An off-centre donor in a parabolic wire

The confinement has ω_x = 1 and ω_y = 1. In effective atomic units and without spin, H = ½p² + ½(x − 1)² + ½y² − 1/r. Enclose E, the lowest level with even parity under y → −y and odd parity under z → −z, in the 3D continuum.

Bounds, including intermediate ones, are rounded outwards (lower ones down, upper ones up). Gaps and percentages come from the printed numbers.

Expanded, H = H₀ − 1/r with H₀ = ½p² + ½ρ² − x + 0.5, where ρ² = x² + y². Its normal modes have Ω = 1 along x; Ω = 1 along y, and motion along z is free. So its spectrum in the sector starts at E₀ = 1.

Dropping the harmonic terms leaves the Coulomb level n = 2, so E ≥ −1/8. Giving 0.215p² to the attraction puts its level n = 2 at −0.125/0.43. Then H₀ − 0.215p² starts at 1·√0.57 ≥ 0.7549. Together, E ≥ 0.4642. From above, the trial function r e^(−λr) with nℓ, abs(m) = 2p, 0 has ⟨H⟩ = 0.5λ² − 0.5λ + 0.5 + 1.5/λ², and λ = 1.5 gives E ≤ 1.5417.

To prove E ≥ ε, show that H − ε has no negative eigenvalue. For a share t of the kinetic energy, write H − ε = [t(p² + λ²)/2 − 1/r] + W. The bracket is diagonal in the Sturmians, which are Coulomb functions with the common exponent λ and ⟨1/r⟩ = 1. Its entries are tλn − 1, with n = radial nodes + ℓ + 1, so only the first few are negative. If W ≥ 0, then W ≥ WP(PWP)⁻¹PW for any projector P (Aronszajn), and with P on a few Sturmians that leaves a finite matrix. For one function φ, with w = ⟨s, Wφ⟩ on each Sturmian s, the determinant changes sign, so that one negative eigenvalue is lifted, if ⟨φ, Wφ⟩ + Σw²/(tλn − 1) < 0. Sturmians left out of a table have w = 0.

Take t = 0.22, λ = 1.8 and ε = 0.52. Then H₀ − 0.11p² starts at 1·√0.78 ≥ 0.88317. That is at least ε + tλ²/2 = 0.8764, so W ≥ 0. For the single Sturmian φ with nℓ, abs(m) = 2p, 0,
  Wφ = [2.808/r − 1.64 + ½ρ² − x]φ.
The table has each operator's element between s and φ at λ = 1. By scaling, w is their sum with the weights −1.64/1.8 ≈ −0.91111, 0.5/1.8³ ≈ 0.085734 and −1/1.8² ≈ −0.30864, plus 2.808 for s = φ.
s (nℓ, abs(m)) | overlap | ρ² | x | w | tλn − 1 | w²/(tλn − 1)
2p, 0 | 2 | 6 | 0 | 1.500 | −0.208 | −10.82
3p, 0 | −1 | −9 | 0 | 0.1395 | 0.188 | 0.1035
3d, 1 | 0 | 0 | −3 | 0.9259 | 0.188 | 4.560
4p, 0 | 0 | 9√10/5 | 0 | 0.4880 | 0.584 | 0.4078
4d, 1 | 0 | 0 | √6/2 | −0.3780 | 0.584 | 0.2447
4f, 0 | 0 | −12√10/5 | 0 | −0.6507 | 0.584 | 0.7250
5p, 0 | 0 | −3√5/5 | 0 | −0.1150 | 0.98 | 0.013
5f, 0 | 0 | 6√5/5 | 0 | 0.2300 | 0.98 | 0.05398
The last column and ⟨φ, Wφ⟩ = 1.500 add up to −3.2 < 0. That lifts the bracket's only negative entry, so E ≥ 0.52.

Now P takes all Sturmians with n ≤ N. The upper bound is Rayleigh–Ritz's in the same shells, with its own λ, and both are checked in interval arithmetic.
N | functions | λ | t | lower | upper | gap/binding | seconds, given λ
2 | 1 | 1.7 | 0.23 | 0.54 | 1.55 | 4.0 | 0.02
3 | 3 | 1.5 | 0.24 | 0.60 | 1.07 | 1.8 | 0.02
4 | 7 | 1.5 | 0.22 | 0.63 | 0.95 | 1.3 | 0.02
6 | 22 | 1.5 | 0.19 | 0.675 | 0.810 | 0.53 | 0.02
8 | 50 | 2 | 0.115 | 0.709 | 0.771 | 0.24 | 0.05
11 | 125 | 2.5 | 0.073 | 0.730 | 0.7510 | 0.083 | 0.08
15 | 308 | 2.5 | 0.07 | 0.7417 | 0.7463 | 0.018 | 0.4
18 | 525 | 3 | 0.051 | 0.7440 | 0.7455 | 0.0059 | 1
The binding energy obeys 0.2545 ≤ E₀ − E ≤ 0.2560, and relative gaps use its lower end. The earlier lower bounds fall short of the best upper one by 342% (free atom), 111% (shared kinetic energy) and 89% (one-function projection).

Keeping only the lowest angular momenta, at N = 15 and the same λ, with t searched afresh:
max ℓ | its weight in ψ at N = 18 (uncertified) | lower | upper
1 | 0.5338 | 0.48 | 1.45
2 | 0.1851 | 0.58 | 1.01
3 | 0.1297 | 0.63 | 0.91
4 | 0.0741 | 0.666 | 0.825
5 | 0.0311 | 0.685 | 0.801

The best Ritz function's moments (uncertified), with the first trial's in brackets, are ⟨1/r⟩ ≈ 0.403 (0.750), ⟨x²⟩ ≈ 1.36 (0.667), ⟨y²⟩ ≈ 0.483 (0.667), ⟨z²⟩ ≈ 8.80 (2.00) and ⟨x⟩ ≈ 0.931 (0).

Other levels, bounded the same way:
sector | level | lower | upper | level − E ≥ | ≤
even in y, even in z | 1 | 0.21703 | 0.21704 | −0.52847 | −0.52696
odd in y, even in z | 1 | 1.49514 | 1.49529 | 0.74964 | 0.75129

Varying a factor on the confining frequencies:
factor | E₀ | binding at least | at most
0.3 | 0.3 | 0.22081 | 0.22083
0.7 | 0.7 | 0.2465 | 0.2476
1 | 1 | 0.2545 | 0.2560